A one-dimensional mixture of two Bose gases and two Fermi gases with contact repulsion

Spinless particles fill an infinite line, with ħ = 1, total density 1 and pair potentials λc δ(x − x′). We bound the ground-state energy per particle, E, at λ = 0.02, 0.2, 1 and 10.

Species | Density | Mass | c with A | c with B | c with C | c with D
A (boson) | 0.3 | 1 | 5 | 2 | 3 | 0
B (boson) | 0.1 | 1 | 2 | 4 | 1 | 0
C (fermion) | 0.3 | 1 | 3 | 1 | – | 1
D (fermion) | 0.3 | 1 | 0 | 0 | 1 | –

Bounds on E and e(γ) are rounded outwards (lower ones down, upper ones up). Gaps come from the printed numbers.

A Lieb–Liniger gas of density n, inverse mass μ and coupling g has the energy density μn³e(γ)/2, with γ = g/(μn). Here e rises from γ at weak coupling to π²/3, and is enclosed from its integral equation, at the unrounded γ. The lowest state of any symmetry is bosonic, so this is a lower bound for any set of species that share μ and g. Split H into such pieces, where the μ's of those that hold a species add to at most its 1/mass, and the g's of those that hold a pair to at most its λc. The pieces' energies add to a lower bound. Like fermions never meet, so their coupling counts as ∞.

λ | Piece | n | μ | g | γ | e(γ) ≥ | Energy
0.02 | ABC | 0.7 | 0.019 | 0.02 | 1.50 | 0.8637 | 0.00281
0.02 | AB | 0.4 | 0.5 | 0.02 | 0.100 | 0.08722 | 0.00140
0.02 | AC | 0.6 | 0.029 | 0.04 | 2.30 | 1.149 | 0.00360
0.02 | CD | 0.6 | 0.0077 | 0.02 | 4.33 | 1.649 | 0.00137
0.02 | A | 0.3 | 0.452 | 0.02 | 0.147 | 0.1248 | 0.00076
0.02 | B | 0.1 | 0.481 | 0.04 | 0.832 | 0.5538 | 0.00013
0.02 | C | 0.3 | 0.9443 | ∞ | ∞ | 3.289 | 0.04193
0.02 | D | 0.3 | 0.9923 | ∞ | ∞ | 3.289 | 0.04406
So E ≥ 0.0960.
0.2 | ABC | 0.7 | 0.16 | 0.2 | 1.79 | 0.9733 | 0.0267
0.2 | AB | 0.4 | 0.35 | 0.2 | 1.43 | 0.8327 | 0.0093
0.2 | AC | 0.6 | 0.26 | 0.4 | 2.56 | 1.230 | 0.0345
0.2 | CD | 0.6 | 0.077 | 0.2 | 4.33 | 1.649 | 0.0137
0.2 | A | 0.3 | 0.23 | 0.2 | 2.90 | 1.325 | 0.0041
0.2 | B | 0.1 | 0.49 | 0.4 | 8.16 | 2.161 | 0.0005
0.2 | C | 0.3 | 0.503 | ∞ | ∞ | 3.289 | 0.0223
0.2 | D | 0.3 | 0.923 | ∞ | ∞ | 3.289 | 0.0410
So E ≥ 0.152.
1 | ABC | 0.7 | 0.31 | 1 | 4.61 | 1.701 | 0.0904
1 | AB | 0.4 | 0.24 | 1 | 10.4 | 2.339 | 0.0180
1 | AC | 0.6 | 0.447 | 2 | 7.46 | 2.092 | 0.1010
1 | CD | 0.6 | 0.239 | 1 | 6.97 | 2.039 | 0.0526
1 | A | 0.3 | 0.003 | 1 | 1110 | 3.278 | 0.0001
1 | B | 0.1 | 0.45 | 2 | 44.4 | 3.013 | 0.0007
1 | C | 0.3 | 0.004 | ∞ | ∞ | 3.289 | 0.0002
1 | D | 0.3 | 0.761 | ∞ | ∞ | 3.289 | 0.0338
So E ≥ 0.296.
10 | ABC | 0.7 | 0.79 | 10 | 18.1 | 2.673 | 0.3622
10 | AB | 0.4 | 0.21 | 10 | 119 | 3.182 | 0.0214
10 | CD | 0.6 | 0.21 | 10 | 79.4 | 3.130 | 0.0710
10 | D | 0.3 | 0.79 | ∞ | ∞ | 3.289 | 0.0351
So E ≥ 0.489. Unused coupling: AA 30, AC 20, BB 20.

From above, a group of species shares one Lieb–Liniger wavefunction, with μ averaged over its particles and g over its pairs. Groups that overlap are independent, and add the mean field λc n n′ for each two of their species. Separate domains divide the line; n is then the density inside one, and its energy is weighted by its share.

λ | Group | Domain (share) | n | μ | g | γ | e(γ) ≤ | Energy
0.02 | A | 1 (1) | 0.3 | 1 | 0.1 | 0.333 | 0.25883 | 0.00349
0.02 | B | 1 (1) | 0.1 | 1 | 0.08 | 0.800 | 0.53715 | 0.00027
0.02 | C | 1 (1) | 0.3 | 1 | ∞ | ∞ | 3.2899 | 0.04441
0.02 | D | 1 (1) | 0.3 | 1 | ∞ | ∞ | 3.2899 | 0.04441
Mean field adds 0.00900, so E ≤ 0.1016.
0.2 | A | 1 (1) | 0.3 | 1 | 1 | 3.33 | 1.436 | 0.0194
0.2 | B | 1 (1) | 0.1 | 1 | 0.8 | 8.00 | 2.147 | 0.0011
0.2 | C | 1 (1) | 0.3 | 1 | ∞ | ∞ | 3.290 | 0.0444
0.2 | D | 1 (1) | 0.3 | 1 | ∞ | ∞ | 3.290 | 0.0444
Mean field adds 0.0900, so E ≤ 0.200.
1 | A | 1 (0.52) | 15/26 | 1 | 5 | 8.67 | 2.207 | 0.1102
1 | D | 1 (0.52) | 15/26 | 1 | ∞ | ∞ | 3.290 | 0.1643
1 | B | 2 (0.48) | 5/24 | 1 | 4 | 19.2 | 2.705 | 0.0059
1 | C | 2 (0.48) | 0.625 | 1 | ∞ | ∞ | 3.290 | 0.1928
Mean field adds 0.0625, so E ≤ 0.536.
10 | AB | 1 (0.59) | 40/59 | 1 | 38.125 | 56.2 | 3.069 | 0.2821
10 | D | 1 (0.59) | 30/59 | 1 | ∞ | ∞ | 3.290 | 0.1276
10 | C | 2 (0.41) | 30/41 | 1 | ∞ | ∞ | 3.290 | 0.2642
So E ≤ 0.674.

Method | λ = 0.02 | λ = 0.2 | λ = 1 | λ = 10
E ≥, pieces of one species (0.03 s per λ) | 0.0925 | 0.109 | 0.125 | 0.133
E ≥, pieces of up to two species (0.08 s) | 0.0959 | 0.149 | 0.274 | 0.402
E ≥, pieces of up to three species (0.09 s) | 0.0960 | 0.152 | 0.296 | 0.489
E ≥, pieces of up to four species (0.08 s) | 0.0960 | 0.152 | 0.296 | 0.489
E ≤, all independent | 0.1016 | 0.200 | 0.576 | 4.634
E ≤, one group | 1.6450 | 1.645 | 1.645 | 1.645
E ≤, all apart | 0.5084 | 0.834 | 1.250 | 1.592
E ≤, best grouping | 0.1016 | 0.200 | 0.536 | 0.674
best gap/upper bound | 5.5% | 24% | 45% | 27%